Weighted cluster bounds for the extended Hubbard model on a chain with triangles and five sites per cell at n = 9/10

Spin-½ electrons move on an infinite one-dimensional lattice with sites A, B, C, D and E in each cell. Each cell's bonds, with the far end's cell offset in brackets, are of three types:
  α: A–B, A–E, B–D, D–E
  β: B–E
  γ: C–D, C–A(1)
Coordination numbers are 3 for A, B, D and E, and 2 for C.

  H = Σ_bonds [−t T_ij + V n_i n_j] + Σ_sites U d_i,

with T_ij = Σ_σ (c†_iσ c_jσ + h.c.), n_i = n_i↑ + n_i↓ and d_i = n_i↑ n_i↓. Here t = 1, V = 3 and U = 12. There are n = 9/10 electrons per site, or 9/2 per cell, and e is the ground-state energy per site. How well do clusters of 2 to 8 sites bound e from below?

Bounds are rounded outwards (lower ones down, upper ones up), and levels are rounded down unless marked “about”. Unless stated otherwise, gaps and percentages come from the printed numbers.

Single bonds. Sharing each site's terms equally among its bonds writes H − μ Σ n_i, with μ = 7.3, as a sum of two-site operators h.
  α, 4 per cell (1 = A, 2 = B): h = −T_12 + 3 n_1 n_2 + 4(d_1 + d_2) − (73/30)(n_1 + n_2). With N = 0 to 4 electrons the lowest levels are 0, −103/30, −41/30 − 0.5√17 ≥ −3.4283, 1.7 and 154/15.
  β, 1 per cell (1 = B, 2 = E): the same h as α.
  γ, 2 per cell (1 = C, 2 = D): h = −T_12 + 3 n_1 n_2 + 6 d_1 + 4 d_2 − 3.65 n_1 − (73/30) n_2. The levels are 0, −4.2122, −4.3235, 0.8010 and 59/6.
A cell has ⟨Σ n_i⟩ = 4.5, so e ≥ [4 × (−3.4334) − 3.4334 + 2 × (−4.3235) + 7.3 × 4.5]/5 = 1.4072.

Upper bounds come from trial states. Uncorrelated sites, filled at random so as to minimize just the on-site terms, have energy 3.402. A Hartree–Fock state in a doubled cell (local spins up to 0.48, a net spin of 0.04 per site, densities that differ by up to 0.36 on equivalent sites) gives e ≤ 2.8852. Matrix-product states of bond dimension 16, 40 and 100 give e ≤ 2.7365, 2.7340 and 2.7337. A gap is the distance from a lower bound to 2.7337, relative to the energy 3.402 − 2.7337 = 0.6683 gained over the uncorrelated sites.

Anderson's clusters. Averaging a ground state over the lattice's symmetries keeps its energy and gives equivalent terms equal means. The equivalent sites are A ~ D and B ~ E. So if a cluster operator h has the same total coefficient, for each type of term, as one cell of H − μ Σ n_i, then 5e − 4.5μ = ⟨h⟩, which is at least the lowest level λ of h over all sectors of particle number and Sᶻ. Each bound has its own best μ, and a cluster's means refer to a mixture of the lowest states of h with the right density. Several clusters (I, II, …) may share h, and then their λ add. In equal sharing, each of them counts once for every symmetric copy that it has per cell. The table gives the lower bound on e when each total is shared equally, and when the shares are optimized. Sites are named by position, so B1 is site B of cell 1.
row | sites | shape | bonds | largest sector | equal weights | optimized | gap | seconds
(a) | A0 B0 E0; B0 C0 D0 | triangle; path | 2α 1β; 1α 1γ | 9 | 1.9349 | 2.3137 | 63% | <0.1
(b) | A0 B0 E0; C0 D0 A1 | triangle; path | 2α 1β; 2γ | 9 | 2.1367 | 2.3581 | 56% | <0.1
(c) | B0 C0 D0 E0 | triangle, one dangling site | 2α 1β 1γ | 36 | 2.5451 | 2.5451 | 28% | <0.1
(d) | A0 B0 C0 D0 E0 | two triangles, one dangling site | 4α 1β 1γ | 100 | 2.3570 | 2.5816 | 23% | 0.1
(e) | C0 A1 B1 C1 D1 E1 | two triangles, two dangling sites | 4α 1β 2γ | 400 | 2.6204 | 2.6204 | 17% | 0.1
(f) | C0 D0 A1 B1 C1 D1 E1 | two triangles, three dangling sites | 4α 1β 3γ | 1225 | 2.4014 | 2.6986 | 5.3% | 1
(g) | A0 B0 C0 D0 E0 A1 B1 E1 | three triangles | 6α 2β 2γ | 4900 | 2.4561 | 2.6932 | 6.1% | 5
(h) | C0 D0 A1 B1 C1 D1 E1 A2 | two triangles, four dangling sites | 4α 1β 4γ | 4900 | 2.0569 | 2.7093 | 3.7% | 3
With equal weights (d), (f), (g) and (h) each lose to some smaller cluster. Optimized, (f) with 7 sites beats every equal-weight row. At equal size, optimized (h) beats (g) despite having fewer bonds.

Number the sites as listed, from 1. Row (a) has bonds α 12 13, β 23 in I and α 13, γ 23 in II. Its optimized weights, at μ = 10.79, round to
  h on I = −1.59(T_12 + T_13)/2 − T_23 + 8.88 d_1 + 16.86(d_2 + d_3)/2 + 10.07(n_1 n_2 + n_1 n_3)/2 + 3 n_2 n_3 − 11.62 n_1 − 19.52(n_2 + n_3)/2.
  h on II = −2.41 T_13 − 2 T_23 + 15.12 d_3 + 7.14 d_1 + 12 d_2 + 1.93 n_1 n_3 + 6 n_2 n_3 − 9.96 n_3 − 2.06 n_1 − 10.79 n_2.
With 0, 1, 2, … electrons the lowest levels are about 0.00, −12.39, −19.032, −19.030, −12.94, −1.98, 15.74 on I; 0.00, −12.65, −17.952, −17.957, −12.46, −1.57, 20.36 on II. The proved minima give e ≥ [−19.0318 − 17.9568 + 10.79 × 4.5]/5 ≥ 2.3132. A separate certificate, not shown, has less rounded coefficients, and its own minima over all particle numbers give 2.3137.

Row (b) has bonds α 12 13, β 23 in I and γ 12 13 in II. Its optimized weights, at μ = 11.26, round to
  h on I = −4(T_12 + T_13)/2 − T_23 + 19.1 d_1 + 24(d_2 + d_3)/2 + 12(n_1 n_2 + n_1 n_3)/2 + 3 n_2 n_3 − 15.35 n_1 − 22.52(n_2 + n_3)/2.
  h on II = −2(T_12 + T_13)/2 + 4.9(d_2 + d_3)/2 + 12 d_1 + 6(n_1 n_2 + n_1 n_3)/2 − 7.17(n_2 + n_3)/2 − 11.26 n_1.
The levels are about 0.00, −17.03, −25.227, −25.224, −15.73, −1.13, 27.36 on I; 0.00, −11.51, −13.654, −13.654, −12.42, −8.95, 4.04 on II. The proved minima give e ≥ [−25.2274 − 13.6539 + 11.26 × 4.5]/5 ≥ 2.3577. A separate certificate with less rounded coefficients gives 2.3581.

Row (d) has bonds α 12 15 24 45, β 25, γ 34. Its optimized weights, at μ = 10.69, round to
  h = −0.85(T_12 + T_15)/2 − 3.15(T_24 + T_45)/2 − T_25 − 2 T_34 + 1.1 d_1 + 22.9 d_4 + 24(d_2 + d_5)/2 + 12 d_3 − 0.55(n_1 n_2 + n_1 n_5)/2 + 12.55(n_2 n_4 + n_4 n_5)/2 + 3 n_2 n_5 + 6 n_3 n_4 + 0.06 n_1 − 21.44 n_4 − 21.38(n_2 + n_5)/2 − 10.69 n_3.
The levels are about 0.00, −22.26, −30.13, −34.56, −35.195, −35.198, −34.49, −28.78, −19.69, −1.86, 37.10. The proved minimum gives e ≥ [−35.1985 + 10.69 × 4.5]/5 = 2.5813. A separate certificate with less rounded coefficients gives 2.5816.

Row (h) has bonds α 34 37 46 67, β 47, γ 12 13 56 58. In its certificate, at μ = 11.26, h is the sum over rows of the coefficient times the average of the operators.
operators | equal share | mean at equal shares (uncertified) | optimized coefficient, rounded
T_ij on γ bonds, total −2:
  T_12, T_58 | 1/2 | 0.82 | −0.52
  T_13, T_56 | 1/2 | 0.21 | −1.48
d_i on A and D, total 24:
  d_2, d_8 | 1/2 | 0.03 | 1.11
  d_3, d_6 | 1/2 | 0.004 | 22.89
n_i n_j on γ bonds, total 6:
  n_1 n_2, n_5 n_8 | 1/2 | 0.96 | 2.1
  n_1 n_3, n_5 n_6 | 1/2 | 0.25 | 3.9
n_i on A and D, total −22.52:
  n_2, n_8 | 1/2 | 1.01 | −2.67
  n_3, n_6 | 1/2 | 0.27 | −19.85
The terms that leave no choice add −4(T_34 + T_37 + T_46 + T_67)/4 − T_47 + 24(d_4 + d_7)/2 + 12(d_1 + d_5)/2 + 12(n_3 n_4 + n_3 n_7 + n_4 n_6 + n_6 n_7)/4 + 3 n_4 n_7 − 22.52(n_4 + n_7)/2 − 11.26(n_1 + n_5)/2.
The levels are about 0.00, −13.43, −23.00, −28.82, −33.54, −36.33, −36.92, −37.123, −37.126, −36.77, −36.39, −32.00, −27.49, −18.40, −5.26, 11.66, 31.40. The proved minimum gives e ≥ [−37.1259 + 11.26 × 4.5]/5 ≥ 2.7088. A separate certificate with less rounded coefficients gives 2.7093. Equal weights let ⟨n_2⟩ exceed ⟨n_3⟩ by 0.74, and the optimum brings both to about 0.86.

Reweighting (h) gains 0.6524, or 96% of its gap at equal weights. By the unrounded bounds of separate runs, reweighting only n_i gives 85% of that gain, only n_i n_j gives 70%, only T_ij gives 6% and only d_i gives 2%. Reweighting all but n_i gives 92%, all but n_i n_j gives over 99%, all but T_ij gives 99% and all but d_i gives 88%.

The gap 0.0244 of (h) splits among the terms of H by the difference of their uncertified means:
term | coefficient per site | mean in the bound | in the best trial state | part of the gap
T_ij on α bonds | −0.8 | 0.52972 | 0.46163 | 0.054
T_ij on β bonds | −0.2 | 0.73757 | 0.95881 | −0.044
T_ij on γ bonds | −0.4 | 0.76933 | 0.72889 | 0.016
d_i on A and D | 4.8 | 0.02519 | 0.02556 | 0.002
d_i on B and E | 4.8 | 0.02714 | 0.02514 | −0.010
d_i on C | 2.4 | 0.08209 | 0.08190 | −0.0005
n_i n_j on α bonds | 2.4 | 0.71276 | 0.71214 | −0.001
n_i n_j on β bonds | 0.6 | 0.70315 | 0.66051 | −0.026
n_i n_j on γ bonds | 1.2 | 0.83972 | 0.86741 | 0.033

Result: 2.7093 ≤ e ≤ 2.7337, a gap of 3.7%. The lower bound comes from the separate certificate for row (h). The best mean-field energy found, 2.8852, is too high by 0.1515 to 0.1759.